Quantum bond vibrations in a C₂₀H₁₄ skeleton with two six-membered rings and two seven-membered rings

In a Su–Schrieffer–Heeger model without Coulomb terms, 20 π electrons in all, each of spin ½, move on 20 carbon atoms, bonded along 1–2–3–4–5–6–7–8–9–10–11–12–13–14–15–16–10, 1–20–19–18–17–3, 6–11, 7–17. The one-electron matrix h has −t on each of the 23 bonds, and each t is the coordinate of its own untruncated oscillator, with the potential (t − 1)²/κ and the quantum ω. In units of an unstrained bond's hopping, κ = 0.5 and ω = 0.2. Enclose the ground energy E, counted from the free oscillators' zero-point energy.

Bounds are rounded outwards (lower ones down, upper ones up), and both terms of a bond's energy are rounded so as to lower it. The tables' gaps come from the printed numbers.

At t = 1, det(x + h) = (x − 1)(x + 1)(x² − 2)²(x³ − 5x − 3)(x⁴ − 4x² + x + 1)(x⁷ − 9x⁵ + 2x⁴ + 21x³ − 7x² − 8x − 1). The occupied Hückel levels are −2.491, −2.153, −1.764, −1.591, −1.414, −1.414, −1.094, −1.000, −0.694, 0.156, which give −26.918. A Lewis structure that doubles 1–20, 2–3, 4–5, 6–11, 7–17, 8–9, 10–16, 12–13, 14–15, 18–19, at t = 1.5, gives E ≤ −10·2.5 = −25.

At any geometry the electrons' energy is at least −tr|X|, with X = h − μ, and tr|X| ≤ tr(A + XA⁻¹X)/2 for every matrix A > 0. That is quadratic in the t's, so H lies above a set of softened harmonic oscillators. For μ = 0 and a diagonal A, each atom adds −A/2. A bond gains −ct², with c the mean of 1/A on its two atoms, and its ground energy is −c/(1 − κc) + (ω/2)(√(1 − κc) − 1).
A = 2, as in McClelland's bound, gives E ≥ −20·1 − 23(0.6667 + 0.0134) = −35.6423. Better, take A = 1.9 on the 14 atoms with two bonds and 2.3 on the six atoms with three bonds:
ten bonds of type 2–2: c = 10/19, 1 − κc = 14/19, energy −0.7143 − 0.0142
eight bonds of type 2–3: c = 210/437, 1 − κc = 332/437, energy −0.6326 − 0.0129
five bonds of type 3–3: c = 10/23, 1 − κc = 18/23, energy −0.5556 − 0.0116
So E ≥ −(14·1.9 + 6·2.3)/2 − 10·0.7285 − 8·0.6455 − 5·0.5672 = −35.485.

From above, relaxing the bonds to t = 1 + κp, with p the bond order, moves the levels to −3.17, −2.77, −2.31, −2.09, −1.83, −1.83, −1.46, −1.28, −0.91, 0.18, at an elastic cost of 4.017. From the unrounded levels, that determinant gives E ≤ −30.924, and mixing in states with one phonon and one electron–hole pair gives E ≤ −31.057 (30 ms). The unrounded levels' HOMO–LUMO gap goes from 0.222 to 0.306. The tables give upper minus lower bound relative to the upper bound's gain over Hückel, here 4.139. The choice A = |X|, with μ at the Fermi level, makes the inequality exact at one geometry. At the relaxed one its diagonal is 1.70, 1.59, 1.98, 1.70, 1.68, 1.99, 1.99, 1.68, 1.70, 1.98, 1.95, 1.58, 1.70, 1.61, 1.70, 1.59, 1.95, 1.58, 1.70, 1.61. The first two rows are worked above, and the last bound is a separate certificate with a full matrix A.
A | E ≥ | gap
a number | −35.6423 | 111%
by number of bonds | −35.485 | 107%
|X| with every t ≈ 1.29 | no bound: the oscillators are unstable | undefined
|X| at the relaxed geometry | no bound: the oscillators are unstable | undefined
optimized (10 ms) | −31.683 | 15%

The optimized A leaves frequencies of 0.52 to 0.88 times ω. Against the determinant it loses 0.759, 19% of that in the potential's minimum and 81% in zero-point energy, while the phonon admixture gains 0.133. Uncertified:
bonds | Hückel p | relaxed t | mean t in the lower bound
1–2, 15–16 | 0.70 | 1.37 | 1.34
1–20, 14–15 | 0.60 | 1.28 | 1.29
2–3, 10–16 | 0.49 | 1.23 | 1.25
3–4, 9–10 | 0.58 | 1.30 | 1.28
3–17, 10–11 | 0.52 | 1.26 | 1.25
4–5, 8–9 | 0.67 | 1.33 | 1.35
5–6, 7–8 | 0.60 | 1.31 | 1.28
6–7 | 0.45 | 1.22 | 1.25
6–11, 7–17 | 0.51 | 1.25 | 1.25
11–12, 17–18 | 0.53 | 1.28 | 1.26
12–13, 18–19 | 0.67 | 1.32 | 1.33
13–14, 19–20 | 0.63 | 1.33 | 1.31

one change | range of relaxed t | E ≥, relaxed A | E ≥, optimized A | E ≤ | gap
ω = 0.03 | as above | unstable | −31.083 | −30.948 | 3.3%
ω = 0.3 | as above | unstable | −31.974 | −31.110 | 21%
ω = 0.5 | as above | unstable | −32.500 | −31.200 | 30%
ω = 1 | as above | unstable | −33.646 | −31.373 | 51%
κ = 0.1 | 1.05 to 1.07 | −27.938 | −27.910 | −27.752 | 19%
κ = 0.2 | 1.09 to 1.14 | −28.964 | −28.873 | −28.582 | 17%
κ = 0.3 | 1.13 to 1.22 | −30.009 | −29.819 | −29.409 | 16%
κ = 1.2 | 1.44 to 2.02 | unstable | −38.092 | −36.868 | 12%
κ = 1.5 | 1.52 to 2.31 | unstable | −40.839 | −39.434 | 11%